Exact dimer ground states of a spin-1 chain with two dimers per cell

Each cell n ∈ ℤ has spins aₙ, bₙ, cₙ and dₙ of length 1 (ħ = 1), in that order. With Tₙ = aₙ + bₙ and Uₙ = cₙ + dₙ,

H = D + λV, D = Σₙ [0.5 Tₙ² + Uₙ²], V = Σₙ [aₙ·Uₙ + bₙ·Uₙ + 2 aₙ₊₁·Uₙ].

Singlets on these dimers have energy 0. Bracket the range −λ₋ ≤ λ ≤ λ₊ in which no state is lower.

Bounds are rounded outwards (lower ones down, upper ones up), but values after ≈ are rounded to the nearest. Percentages come from the printed bounds.

If C is a spin, or a sum of spins, outside a dimer of total spin T, and has length at most ℓ, then −r T²/2 ≤ C·T ≤ ℓ T²/2, with r = 1 for ℓ = ½ and ℓ + 1 otherwise, the triplet being the worst case. H ≥ 0 as long as each dimer's term in D pays for its terms in λV.

For λ > 0, the terms of V, grouped by dimer, obey (aₙ + bₙ + aₙ₊₁)·Uₙ + aₙ₊₁·Uₙ ≥ −(4 + 2) Uₙ²/2, so λ₊ ≥ 1/3. H is also the sum of the translates of

0.5 T₂² + 0.75 U₁² + 0.25 U₂² + λ[a₂·U₂ + b₂·U₂ + 2 a₂·U₁],

which on c₁…d₂ first turns negative at |λ| = 0.6438 for total spin 0, 0.6589 for 1, 0.7496 for 2 and 0.9201 for 3 (and no sooner for any other), so λ₊ ≥ 0.643.

Any state with ⟨λV⟩ < 0 wins once |λ| > ⟨D⟩/|⟨V⟩|. Trial states that gained little or nothing are left out. As a product state that repeats every cell, couple b₁ + a₂ (spin 2) with c₁ to total spin 1, pointing up, so that, for example, ⟨b₁·c₁⟩ = −3/2, ⟨bᶻ₁⟩ = 3/4 and ⟨cᶻ₁⟩ = −1/2; point d₁ down. Per cell this has ⟨D⟩ = 121/16 and ⟨V⟩ = −63/8, so λ₊ ≤ 121/126 ≈ 0.9603. The best state of a finite run, with singlets elsewhere, gives λ₊ ≤ 0.8122 on c₁…b₂ (total spin 1), 0.7764 on a₁…b₂ (0) and 0.7320 on c₁…b₃ (0). Matrix-product states of bond dimension χ give λ₊ ≤ 2.8294/4.1047 ≤ 0.6894 (χ = 8) and 2.8201/4.1083 ≤ 0.6865 (χ = 16). Sharing each term among its copies in a cluster, equally or optimally, gives these lower bounds on λ₊:

best cluster tried of each length | equal shares | optimized | short of 0.6865 by | time
a₁…a₂ | 0.4999 | 0.4999 | 27% | 0.03 s
c₁…d₂ | 0.4999 | 0.643 | 6.3% | 0.08 s
c₁…a₃ | 0.4999 | 0.670 | 2.4% | 0.3 s
c₁…b₃ | 0.561 | 0.671 | 2.3% | 3 s

So 0.671 ≤ λ₊ ≤ 0.6865. The lower bound comes from the row c₁…b₃, and the upper from the state with χ = 16, by separate certificates that are not printed.

For λ < 0, the terms of −V, grouped by dimer, obey −(aₙ + bₙ + aₙ₊₁)·Uₙ − aₙ₊₁·Uₙ ≥ −(3 + 1) Uₙ²/2, so λ₋ ≥ 1/2. H is also the sum of the translates of

0.5 T₁² + U₁² + λ[a₁·U₁ + b₁·U₁ + 2 a₂·U₁],

which on a₁…a₂ first turns negative at |λ| = 1.0000 for total spin 2, 1.0000 for 3, 1.1667 for 4 and 1.1250 for 5 (and no sooner for any other), so λ₋ ≥ 1.

As a product state that repeats every cell, point a₁, b₁, c₁, d₁ up. Per cell this has ⟨D⟩ = 9 and ⟨V⟩ = 8, so λ₋ ≤ 9/8 ≈ 1.1250. Finite runs give λ₋ ≤ 1.1172 on c₁…b₃ (total spin 2). Matrix-product states give λ₋ ≤ 2.8320/2.6798 ≤ 1.0568 (χ = 8) and 2.5914/2.4777 ≤ 1.0459 (χ = 16). Clusters give these lower bounds on λ₋:

best cluster tried of each length | equal shares | optimized | short of 1.0459 by | time
a₁…a₂ | 0.9999 | 1 | 4.4% | 0.03 s
d₁…a₃ | 0.9999 | 0.9999 | 4.4% | 0.06 s
c₁…a₃ | 0.9999 | 1.022 | 2.3% | 0.3 s
c₁…b₃ | 0.803 | 1.023 | 2.2% | 3 s

So 1.023 ≤ λ₋ ≤ 1.0459. The lower bound comes from the row c₁…b₃, and the upper from the state with χ = 16, by separate certificates that are not printed.